The low levels of Li₆H₆²³⁺ as a hexagonal prism

Nuclei 1–6 (charge 1) are at height z = 0.3, 0.6 from the z axis, at azimuths 0°, 60°, …, 300°; nuclei 7–12 (charge 3) are at height z = −0.3, 0.6 from the z axis, at azimuths 0°, 60°, …, 300°. They are held fixed. An electron in ℝ³, at distances r₁, …, r₁₂ from them, has H = −½Δ − 1/r₁ − … − 1/r₆ − 3/r₇ − … − 3/r₁₂ in atomic units. Which levels lie below −18, and in what order?

Bounds are rounded outwards (lower ones down, upper ones up). Gaps come from the printed bounds.

The point group C₆v makes the sites within {1–6} and {7–12} equivalent. Its 6 symmetry sectors are named here by a function that belongs to each, about the centroid, (s) being the invariant one and φ the azimuth; (x,y) and (xy) are 2-fold. The second level of (s) is called 2(s). One s orbital on each of the 12 sites spans 2×(s), 2×(x,y), 2×(xy) and 2×(cos 3φ), and the 36 p orbitals span 4×(s), 6×(x,y), 6×(xy), 4×(cos 3φ), 2×(sin 3φ) and 2×(sin 6φ).

The table gives the distances Rᵢⱼ and, from their unrounded values, the potential of the other charges Zⱼ and ⟨H⟩ (rounded up) in each nucleus's own 1s orbital.
site | to 1–6 | to 7–12 | Σ Zⱼ/Rᵢⱼ | 1s energy
1 | 0.6 (×2), 1.04 (×2), 1.2 | 0.6, 0.849 (×2), 1.2 (×2), 1.34 | 25.4 | −17.4
7 | 0.6, 0.849 (×2), 1.2 (×2), 1.34 | 0.6 (×2), 1.04 (×2), 1.2 | 24.7 | −28.2

By Birman–Schwinger, the levels below −(6)²/2 are as many as the eigenvalues above 6 of Σ ZᵢPᵢₙ/n, where Zᵢ is site i's charge and Pᵢₙ projects on its shell n of Sturmians (hydrogen orbitals with exponent 6) in the inner product of −½Δ + 18. Past shell N, replacing 1/n by 0 can only lower that count, and by 1/(N+1) only raise it. The larger count is finite once 24/(N+1) < 6, from N = 4 on. Interval arithmetic gives these numbers of levels in each sector, and of states in all:
N | (s) | (x,y) | (xy) | (cos 3φ) | others | states | time
2 | ≥0 | ≥0 | ≥0 | ≥0 | ≥0 | ≥0 | 10 ms
3 | ≥1 | ≥0 | ≥0 | ≥0 | ≥0 | ≥1 | 20 ms
4 | 2–5 | 1–4 | 0–3 | 0–1 | 0–1 | 4–21 | 60 ms
6 | 4 | 2 | 1 | 0–1 | 0 | 10–11 | 0.1 s
8 | 4 | 2 | 1 | 1 | 0 | 11 | 0.6 s
So exactly 11 states, not counting spin, lie below −18.

Moving the exponent from 6 until a count changes encloses each level E.
level | N=4 (0.3 s) | N=8 (1.5 s) | N=11 (9.2 s) | functions | last gap/(−E)
1(s) | [−34.3, −29.0] | [−33.07, −32.86] | [−33.023, −32.943] | 572 | 0.2%
2(s) | [−25.7, −20.0] | [−24.603, −24.506] | [−24.585, −24.556] | 572 | 0.1%
3(s) | [−23.6, −14.6] | [−21.60, −21.37] | [−21.553, −21.488] | 572 | 0.3%
4(s) | [−20.6, −12.9] | [−19.00, −18.83] | [−18.963, −18.926] | 572 | 0.2%
1(x,y) | [−31.6, −22.5] | [−29.46, −29.07] | [−29.37, −29.23] | 1012 | 0.5%
2(x,y) | [−22.5, −13.2] | [−20.68, −20.49] | [−20.648, −20.603] | 1012 | 0.2%
1(xy) | [−28.2, −14.4] | [−24.37, −23.76] | [−24.24, −24.04] | 1012 | 0.8%
1(cos 3φ) | [−26.4, −6.9] | [−20.0, −18.6] | [−19.67, −19.31] | 572 | 2%
Of 21 pairs of levels in different sectors, these columns order 4, 20 and 21. N = 11 proves 1(s) < 1(x,y) < 2(s) < 1(xy) < 3(s) < 2(x,y) < 1(cos 3φ) < 4(s).

The first excitation, to 1(x,y), costs between 3.57 and 3.80.

With all lengths times 0.5, N = 11 gives 1(s) in [−58.367, −58.326], 1(x,y) in [−45.609, −45.542], 2(s) in [−38.531, −38.516], 1(xy) in [−31.014, −30.939], 3(s) in [−29.8222, −29.8123], 2(x,y) in [−27.640, −27.613], 1(cos 3φ) in [−19.379, −19.297] and 4(s) in [−26.193, −26.166]. So on the way 1(cos 3φ) crosses 4(s).